Exactly solvable pieces for the SU(3) Heisenberg model on a six-coordinated tetragonal net, J = (1, 1, 2/3)

SU(3) spins, each with three colours, sit on an infinite six-coordinated tetragonal net. Its 3D cell has four sites (A1 to A4), and A2(0,−1,−1) is A2 shifted by (0,−1,−1) cells. Each cell's twelve bonds form three symmetry classes:
class 1, J₁ = 1: A1–A2, A1–A4, A2–A3, A3–A4 (making squares)
class 2, J₂ = 1: A1–A2(0,−1,−1), A1–A4(1,0,−1), A2–A3(1,0,1), A3–A4(0,1,−1) (making squares)
class 3, J₃ = 2/3: A1–A2(0,0,−1), A1–A4(0,0,−1), A2–A3(0,0,1), A3–A4(0,0,−1) (making squares)
H = Σ J Pᵢⱼ counts each bond once, and Pᵢⱼ swaps two sites' colours. Bound the ground-state energy per site, e.

Decimal bounds are rounded outwards (lower ones down, upper ones up). Gaps and percentages come from the printed numbers.

Let pₖ be the mean of ⟨P⟩ over class k. The classes have 1, 1 and 1 bonds per site, so e = p₁ + p₂ + (2/3)p₃. An operator inequality on a small piece, averaged over its symmetry copies, constrains p₁, p₂ and p₃ in any state. Minimizing e under such constraints gives a lower bound. A piece's sites are numbered as listed. The sum C of all swaps within a set equals Σ (column − row) over the boxes of its Young diagram, which has at most three rows, and subsets' diagrams combine by the Littlewood–Richardson rule. Diagrams are given by row lengths, in the order of the C terms.

Single bonds allow −1 ≤ p₁, p₂, p₃ ≤ 1, so e ≥ −8/3, with the optimum p = (−1, −1, −1).

Stars.
(a) On the four-arm star {A1, A2, A4, A2(0,−1,−1), A4(1,0,−1)}, P₁₂+P₁₃+P₁₄+P₁₅ = C(1…5) − C(2…5) has minimum −2, at [2,2,1] [2,2] (C = −2, 0) and [3,1,1] [3,1] (C = 0, 2), and next −1, at [4,1] [4] (C = 5, 6). Its bonds 1–2, 1–3 (class 1) and 1–4, 1–5 (class 2) give 2p₁ + 2p₂ ≥ −2, which the last optimum's −4 violates.
(b) On the six-arm star {A1, A2, A4, A2(0,0,−1), A4(0,0,−1), A2(0,−1,−1), A4(1,0,−1)}, P₁₂+P₁₃+P₁₄+P₁₅+P₁₆+P₁₇ = C(1…7) − C(2…7) has minimum −2, at [3,3,1] [3,3] (C = 1, 3), [4,2,1] [4,2] (C = 3, 5) and [5,1,1] [5,1] (C = 7, 9), and next −1. Its bonds 1–2, 1–3 (class 1), 1–6, 1–7 (class 2) and 1–4, 1–5 (class 3) give 2p₁ + 2p₂ + 2p₃ ≥ −2, which the last optimum's −6 violates.
By (a) and (b), e = (1/6)(2p₁ + 2p₂) + (1/3)(2p₁ + 2p₂ + 2p₃) ≥ −1/3 − 2/3 = −1, now at p = (0, −1, 0).

Complete multipartite pieces.
(c) On the square {A1, A3, A2, A4} (opposite corners first), P₁₃+P₁₄+P₂₃+P₂₄ = C(1…4) − C(3,4) − C(1,2) has minimum −2, at [2,1,1] [2] [1,1] (C = −2, 1, −1) and [2,2] [2] [2] (C = 0, 1, 1), up to swapping like groups of sites, and next 0, for example at [2,1,1] [1,1] [1,1] (C = −2, −1, −1). Its four bonds of class 1 give 4p₁ ≥ −2, which the last optimum's 0 satisfies.
They gain nothing, as p = (−1/2, −1/2, 0) has the same energy and satisfies the earlier ones and all 7 inequalities kept for these pieces. The others aren't listed here.

Trial states give upper bounds.
A group of n sites, antisymmetrized in n colours, has P = −1 inside. Between groups of n and m sites with s colours in common, ⟨P⟩ = s/(nm).
Colour {A1, A2} with 1,2, {A3, A4(0,1,−1)} with 2,3, {A4, A1(−1,0,1)} with 1,3, {A2(0,1,0), A1(0,2,1)} with 1,2, {A3(0,1,0), A2(−1,1,−1)} with 1,3 and {A3(0,2,0), A4(0,2,0)} with 2,3, and repeat by (2,−1,0), (1,1,0) and (0,0,1). Then p₁ = (2 × (−1) + 10 × 1/4)/12 = 1/24, p₂ = (4 × (−1) + 8 × 1/4)/12 = −1/6 and p₃ = (10 × 1/4 + 2 × 1/2)/12 = 7/24, so e ≤ 5/72 < 0.0695.
Colour {A1, A2, A3(1,0,1)} with 1,2,3, {A3, A4, A3(0,−1,1)} with 1,2,3, {A1(0,0,1), A2(0,−1,0), A4(0,0,1)} with 1,2,3 and {A1(0,0,2), A2(0,−1,1), A4(0,0,2)} with 1,2,3, and repeat by (1,0,0), (0,1,1) and (0,1,−2). Then p₁ = (4 × (−1) + 8 × 1/3)/12 = −1/9, p₂ = (4 × (−1) + 8 × 1/3)/12 = −1/9 and p₃ = 1/3, so e ≤ 0.
Random colours have e = 8/9, and the second state gains 8/9 on that.

Each row keeps the pieces above it, except in the last column. Gaps run from the exact fractions above to the 0 of the second state, relative to that gain.
pieces added | inequalities kept for these pieces (the strongest for each left side) | e ≥ | gap | e ≥ from these and single bonds
single bonds | 6 | −2.6667 | 300% | −2.6667
stars | 16 | −1.0000 | 113% | −1.0000
complete multipartite pieces | 7 | −1.0000 | 113% | −1.3334
The last column also rests on:
  2p₂ + 2p₃ ≥ −2, from equal weights on the square {A1, A3(1,0,0), A2(0,0,−1), A4(1,0,−1)} (opposite corners first)
  4p₂ ≥ −2, from equal weights on the square {A1, A3(1,−1,0), A2(0,−1,−1), A4(1,0,−1)} (opposite corners first)
  for complete multipartite pieces, e = (1/4)(4p₁) + (1/3)(2p₂ + 2p₃) + (1/12)(4p₂) ≥ −1/2 − 2/3 − 1/6 = −4/3
Of the inequalities kept in all rows together, 18 aren't printed above, as no bound in the table needs them.

So −1.0000 ≤ e ≤ 0.0000. The second state leaves slack 14/9 in (a) and 20/9 in (b). Multiplied by 1/6 and 1/3, that is 26% and 74% of the gap of 1. With e ≤ 0, single bonds and the lettered inequalities force p₁ ≥ −0.500.

With unweighted pieces alone, the bound depends on the number of colours as follows:
colours | inequalities that decide | e ≥
2 | 2p₁ + 2p₂ ≥ −1 (four-arm star); 2p₁ + 2p₂ + 2p₃ ≥ −1 (six-arm star) | −1/2
3 | 2p₁ + 2p₂ ≥ −2 (four-arm star); 2p₁ + 2p₂ + 2p₃ ≥ −2 (six-arm star) | −1
4 | 2p₁ + 2p₂ ≥ −3 (four-arm star); 2p₁ + 2p₂ + 2p₃ ≥ −3 (six-arm star) | −3/2
5 | p₁ ≥ −1 (bond); p₂ ≥ −1 (bond); 2p₁ + 2p₂ + 2p₃ ≥ −4 (six-arm star) | −2
6 | p₁ ≥ −1 (bond); p₂ ≥ −1 (bond); 2p₁ + 2p₂ + 2p₃ ≥ −5 (six-arm star) | −7/3
8 | p₁ ≥ −1 (bond); p₂ ≥ −1 (bond); p₃ ≥ −1 (bond) | −8/3